Weighted clusters for the mixed-field Ising antiferromagnet on a bond-depleted checkerboard lattice, J = (1, 1, 1), g = 2, h = 0.8

Spins 1/2 with Pauli matrices X, Y, Z sit on an infinite checkerboard lattice with 1/3 of its bonds removed. Its 2D cell has four sites (A, B1, B2, C), and B1(1,0) is B1 shifted by (1,0) cells. Each cell's eight bonds form three symmetry classes:
class 1, J₁ = 1: A–B1, A–B1(1,0), A–B2, A–B2(1,0) (making one-dimensional strands)
class 2, J₂ = 1: A–C, A–C(0,1) (making chains)
class 3, J₃ = 1: B1–B1(1,0), B2–B2(1,0) (making chains)
H = Σ J ZᵢZⱼ − h Σ Xᵢ − g Σ Zᵢ counts each bond once, with g = 2 and h = 0.8. Bound the ground-state energy per site, e.

Bounds are rounded outwards (lower ones down, upper ones up). Gaps and percentages come from the printed numbers.

Let z₁, z₂, z₃ be the means of ⟨ZZ⟩ over each class, x(A), x(B), x(C) those of ⟨X⟩ over each letter's sites and m(A), m(B), m(C) those of ⟨Z⟩ over each letter's sites. Then e = z₁ + 0.5 z₂ + 0.5 z₃ − 0.2 x(A) − 0.4 x(B) − 0.2 x(C) − 0.5 m(A) − m(B) − 0.5 m(C). A site's X term anticommutes with its half of its bonds plus its Z term, of norm 5 at an A site, 4 at a B site and 3 at a C site. Their squares add, so e ≥ −(1/4)√(0.8² + 5²) − (1/2)√(0.8² + 4²) − (1/4)√(0.8² + 3²) ≥ −4.0818.

Any state bounds e from above. These repeat a unit along the given cell vectors, perhaps with commuting or disjoint gates on top, so that interval arithmetic can evaluate them on the infinite lattice.
optimized unit | repeated by | e ≤
four unentangled spins | (1,0) (0,1) | −2.1159
four spins with 8 commuting gates exp(−iθSᶻSᶻ), one a bond, in local axes | (1,0) (0,1) | −2.1174
one 16-site cluster | (3,−1) (1,1) | −2.1171
one 16-site cluster joined by four 4-site gates | (4,0) (0,1) | −2.1174

For Anderson's cluster bound, spread one cell's total couplings, 4 for z₁, 2 for z₂, 2 for z₃, −0.8 for x(A), −1.6 for x(B), −0.8 for x(C), −2 for m(A), −4 for m(B) and −2 for m(C), over the matching terms in a cluster, to make an operator W. Averaged over its symmetry copies, ⟨W⟩ = 4e in the ground state, so e ≥ λ/4 for its lowest eigenvalue λ. The weights can be tuned, and other terms added with weights that cancel over equivalent places, since neither changes that average. These are five of 36 clusters tried with tuned weights, each the best trade-off of bound and simplicity in its size range, except II, picked as a weaker contrast:
I, a triangle with three of its eight neighbours: A, B1, B1(1,0), C(0,1), A(1,0), A(−1,0)
II, a class-3 bond with two of its five neighbours and two further sites: B1, B1(1,0), A(1,0), A(−1,0), C(1,1), C(−1,1)
III, A with its six neighbours and one further site: A, B1, B1(1,0), B2, B2(1,0), C, C(0,1), A(−1,0)
IV, C with its two neighbours and eight further sites: C, A, A(0,−1), B2, B1(0,−1), B2(1,0), B1(1,−1), B1, B1(1,0), B2(0,−1), B2(1,−1)
V, an octagon with four of its 14 neighbours: A, B2, A(−1,0), C(−1,0), A(−1,−1), B1(0,−1), A(0,−1), C, B2(1,0), B2(−1,0), B1(1,−1), B1(−1,−1)

The table has certified lower bounds on e, with the number of free weights in brackets. The gap is from a row's best bound to the best trial state's energy, relative to that energy's magnitude, 2.1174.
cluster | sites | bonds by class | equal weights | tuned weights | added pair terms | added three-site terms | gap | seconds
I | 6 | 4+1+1 | −2.1926 | −2.1188 (3) | −2.1187 (8) | −2.1186 (12) | 0.057% | 0.2
II | 6 | 2+2+1 | −2.1993 | none free | none free | none free | 3.9% | <0.1
III | 8 | 6+2+2 | −2.1823 | −2.1180 (6) | −2.1180 (31) | −2.1180 (155) | 0.028% | 0.8
IV | 11 | 8+2+4 | −2.1183 | −2.1183 (4) | −2.1183 (13) | not run | 0.043% | 0.4
V | 12 | 8+4+4 | −2.1191 | −2.1182 (3) | −2.1182 (23) | not run | 0.038% | 3
On III, tuned weights close 99% of the gap from −2.1823, added pair terms none and added three-site terms none.

Number the sites of I from 1 to 6. Each row's terms share its weight evenly.
for | terms | equal weight | mean in a ground state of that W | tuned weight
z₁ | 1–2, 1–3 | 2 | −0.718 | 2.97
z₁ | 2–6, 3–5 | 2 | −0.494 | 1.03
z₂ | 1–4 | 2 | −0.974 | 2
z₃ | 2–3 | 2 | 0.450 | 2
x(A) | 1 | −4/15 | 0.112 | −0.8
x(A) | 5, 6 | −8/15 | 0.861 | 0
x(B) | 2, 3 | −1.6 | 0.548 | −1.6
x(C) | 4 | −0.8 | 0.198 | −0.8
m(A) | 1 | −2/3 | −0.993 | −1.11
m(A) | 5, 6 | −4/3 | −0.306 | −0.89
m(B) | 2, 3 | −4 | 0.721 | −4
m(C) | 4 | −2 | 0.980 | −2
Equal weights let m(A) be −0.993 on site 1 but −0.306 on the equivalent site 5. Tuning gives these two terms the weights −1.1 and −0.45, and both means become −0.971 in a mixture of the tuned W's lowest states. With these rounded weights, interval Cholesky factorization proves W ≥ −8.4752, so e ≥ −2.1188.

The best lower bound is the table's entry for III with tuned weights, whose certificate isn't printed. So −2.1180 ≤ e ≤ −2.1174. Diagonalizing 16 sites with periods (2,1) (2,−1) gives an uncertified −2.1174.

Retuning cluster III, without added terms, at other values of h gives these bounds, beside some of its uncertified means:
h | e ≥ | x(A) | x(B) | x(C)
0.2 | −2.0075 | 0.05 | 0.10 | 0.05
0.4 | −2.0299 | 0.10 | 0.20 | 0.10
0.6 | −2.0668 | 0.16 | 0.29 | 0.15
1 | −2.1830 | 0.29 | 0.45 | 0.25
1.2 | −2.2617 | 0.37 | 0.52 | 0.30
1.6 | −2.4597 | 0.54 | 0.64 | 0.42
Used as a trial state at another h, the original ground state has energy e + (−0.25 x(A) − 0.5 x(B) − 0.25 x(C))(h − 0.8), which can't be below that row's bound. Since e ≤ −2.1174, h = 1 gives 0.25 x(A) + 0.5 x(B) + 0.25 x(C) ≤ (−2.1830 + 2.1174)/(−0.2) ≤ 0.328 and h = 0.6 gives 0.25 x(A) + 0.5 x(B) + 0.25 x(C) ≥ (−2.0668 + 2.1174)/0.2 ≥ 0.253.